What does it cost to align the spins of Xe³⁵⁺?

Xe³⁵⁺ (potassium-like xenon) has 19 electrons and a fixed nucleus, with H = Σᵢ(−½∇ᵢ² − 54/rᵢ) + W (continuum, nonrelativistic, atomic units), where W sums 1/rᵢⱼ over 171 pairs. Bound the lowest energy E(S) at total spin S = 1/2, 3/2, 7/2, 9/2, 11/2, 15/2, 17/2 and 19/2, and compare it with the ground state's, E₀.

Bounds, including those on the percentage cost of full polarization, are rounded outwards (lower ones down, upper ones up). Gaps and percentages come from the printed numbers.

The Hartree–Fock determinant [Ar] 3d ²D gives E₀ ≤ −6297. A multiplet of spin S or more has a component with 19/2 + S electrons up and 19/2 − S down, which fill levels separately. Without W, shell n holds n² of each at −1458/n²:

S | up, by shell | down, by shell | Σ 1/(2n²) | E(S) ≥
1/2 | 1 + 4 + 5 | 1 + 4 + 4 | 5/2 | −7290
3/2 | 1 + 4 + 6 | 1 + 4 + 3 | 5/2 | −7290
7/2 | 1 + 4 + 8 | 1 + 4 + 1 | 5/2 | −7290
9/2 | 1 + 4 + 9 | 1 + 4 | 5/2 | −7290
11/2 | 1 + 4 + 9 + 1 | 1 + 3 | 77/32 | −7017
15/2 | 1 + 4 + 9 + 3 | 1 + 1 | 71/32 | −6470
17/2 | 1 + 4 + 9 + 4 | 1 | 17/8 | −6197
19/2 | 1 + 4 + 9 + 5 | 0 | 53/32 | −4830

This already excludes S ≥ 17/2 for the ground state. Smearing the 19 electrons to Gaussians of width s lowers their repulsion, and their difference from a screening charge (charges q shaped like exp(−r²/a²)) has a positive Coulomb energy. Dropping that square gives Onsager's inequality W ≥ Σᵢu(rᵢ) − D, with u(r) = maxₛ[Σq erf(r/√(a² + s²))/r − 1/(√(2π)s)] and D = ΣΣqq′/√(π(a² + a′²)). That leaves independent electrons, whose lowest levels we add up. In −½∇² − 54/r + u with no condition on the spin, (q, a) = (1.8, 0.028), (6.8, 0.084), (10.3, 0.25) gives D ≤ 973.88 and, per electron, the lower bounds 1s² −1297.98, 2s² −256.95, 2p⁶ −247.82, 3s² −96.03, 3p⁶ −92.41, 3d −86.26, so E₀ ≥ −5429.56 − 973.88 ≥ −6404.

Refitting the screening for each S, and taking a determinant of that spin, brackets each excitation energy:

S | determinant | E(S) ≤ | E(S) ≥ | E(S) − E₀
1/2 | [Ar] 3d | −6297 | −6404 | 0 to 107
3/2 | [Ne] 3s² 3p⁵ 3d² | −6291 | −6398 | 0 to 113
7/2 | [Ne] 3s² 3p³ 3d⁴ | −6280 | −6385 | 0 to 124
9/2 | [Ne] 3s 3p³ 3d⁵ | −6272 | −6375 | 0 to 132
11/2 | 1s² 2s² 2p⁵ 3s 3p³ 3d⁵ 4s | −6080 | −6176 | 121 to 324
15/2 | 1s² 2s² 2p³ 3s 3p³ 3d⁵ 4s 4p² | −5681 | −5760 | 537 to 723
17/2 | 1s² 2s 2p³ 3s 3p³ 3d⁵ 4s 4p³ | −5468 | −5539 | 758 to 936
19/2 | 1s 2s 2p³ 3s 3p³ 3d⁵ 4s 4p³ 4d | −4197 | −4248 | 2049 to 2207

Here are the certificates for four of these rows. For S = 9/2, (q, a) = (1.9, 0.029), (7.2, 0.09), (9.8, 0.24) and D ≤ 999.88 (the unrounded sum of self-energies near 49.7, 230, 160 and cross terms near 163, 86.9, 311). For S = 11/2, (q, a) = (1.6, 0.027), (4.1, 0.073), (7.4, 0.16), (5.8, 0.33) and D ≤ 922.08 (the unrounded sum of self-energies near 37.8, 91.9, 137, 40.7 and cross terms near 95.1, 82.3, 31.6, 195, 79.4, 132). For S = 17/2, (q, a) = (1.6, 0.028), (3, 0.073), (8.3, 0.19), (6.1, 0.45) and D ≤ 735.32 (the unrounded sum of self-energies near 36.5, 49.2, 145, 33.0 and cross terms near 69.3, 78.0, 24.4, 138, 45.3, 117). For S = 19/2, (q, a) = (1, 0.037), (3.1, 0.083), (8.4, 0.2), (6.5, 0.46) and D ≤ 642.52 (the unrounded sum of self-energies near 10.8, 46.2, 141, 36.6 and cross terms near 38.5, 46.6, 15.9, 136, 48.6, 123). Lower bounds on the filled levels:

subshell | S = 9/2 | S = 11/2 | S = 17/2 | S = 19/2
1s | 1↑ 1↓ −1296.84 | 1↑ 1↓ −1305.01 | 1↑ 1↓ −1327.96 | 1↑ −1349.77
2s | 1↑ 1↓ −255.03 | 1↑ 1↓ −259.97 | 1↑ −273.36 | 1↑ −280.41
2p | 3↑ 3↓ −245.90 | 3↑ 2↓ −251.51 | 3↑ −266.68 | 3↑ −275.35
3s | 1↑ −95.26 | 1↑ −97.20 | 1↑ −102.31 | 1↑ −104.49
3p | 3↑ −91.57 | 3↑ −93.68 | 3↑ −99.33 | 3↑ −101.87
3d | 5↑ −85.12 | 5↑ −87.53 | 5↑ −94.16 | 5↑ −96.77
4s | empty | 1↑ −49.94 | 1↑ −51.75 | 1↑ −52.52
4p | empty | empty | 3↑ −50.37 | 3↑ −51.24
4d | empty | empty | empty | 1↑ −48.88

So E(9/2) ≥ −5374.71 − 999.88 ≥ −6375, E(11/2) ≥ −5253.34 − 922.08 ≥ −6176, E(17/2) ≥ −4803.28 − 735.32 ≥ −5539 and E(19/2) ≥ −3605.30 − 642.52 ≥ −4248. As −6176 > −6297, every ground state of Xe³⁵⁺ has S ≤ 9/2. S = 9/2 is not excluded: its determinant is 25 above the best one, but its gap is 103. Between neighbouring rows the bounds prove E(9/2) < E(11/2), E(11/2) < E(15/2), E(15/2) < E(17/2) and E(17/2) < E(19/2).

Each gap, split by evaluating the steps in the determinant, against its exchange energy X (uncertified):

S | gap | smearing loss | dropped square | the rest | X | gap/X
1/2 | 107 | 48 | 57 | 2 | 118 | 0.91
3/2 | 107 | 48 | 57 | 2 | 119 | 0.90
7/2 | 105 | 47 | 56 | 2 | 121 | 0.87
9/2 | 103 | 46 | 56 | 1 | 124 | 0.83
11/2 | 96 | 42 | 52 | 2 | 118 | 0.81
15/2 | 79 | 35 | 43 | 1 | 110 | 0.72
17/2 | 71 | 31 | 39 | 1 | 108 | 0.66
19/2 | 51 | 19 | 31 | 1 | 95.2 | 0.54

From S = 1/2 to 19/2 the antiparallel pairs, which no Fermi hole keeps apart, go from 90 to 0, and the smearing loss from 41% to 20% of X. Full polarization costs between 32.5% and 34.5% of the total binding energy.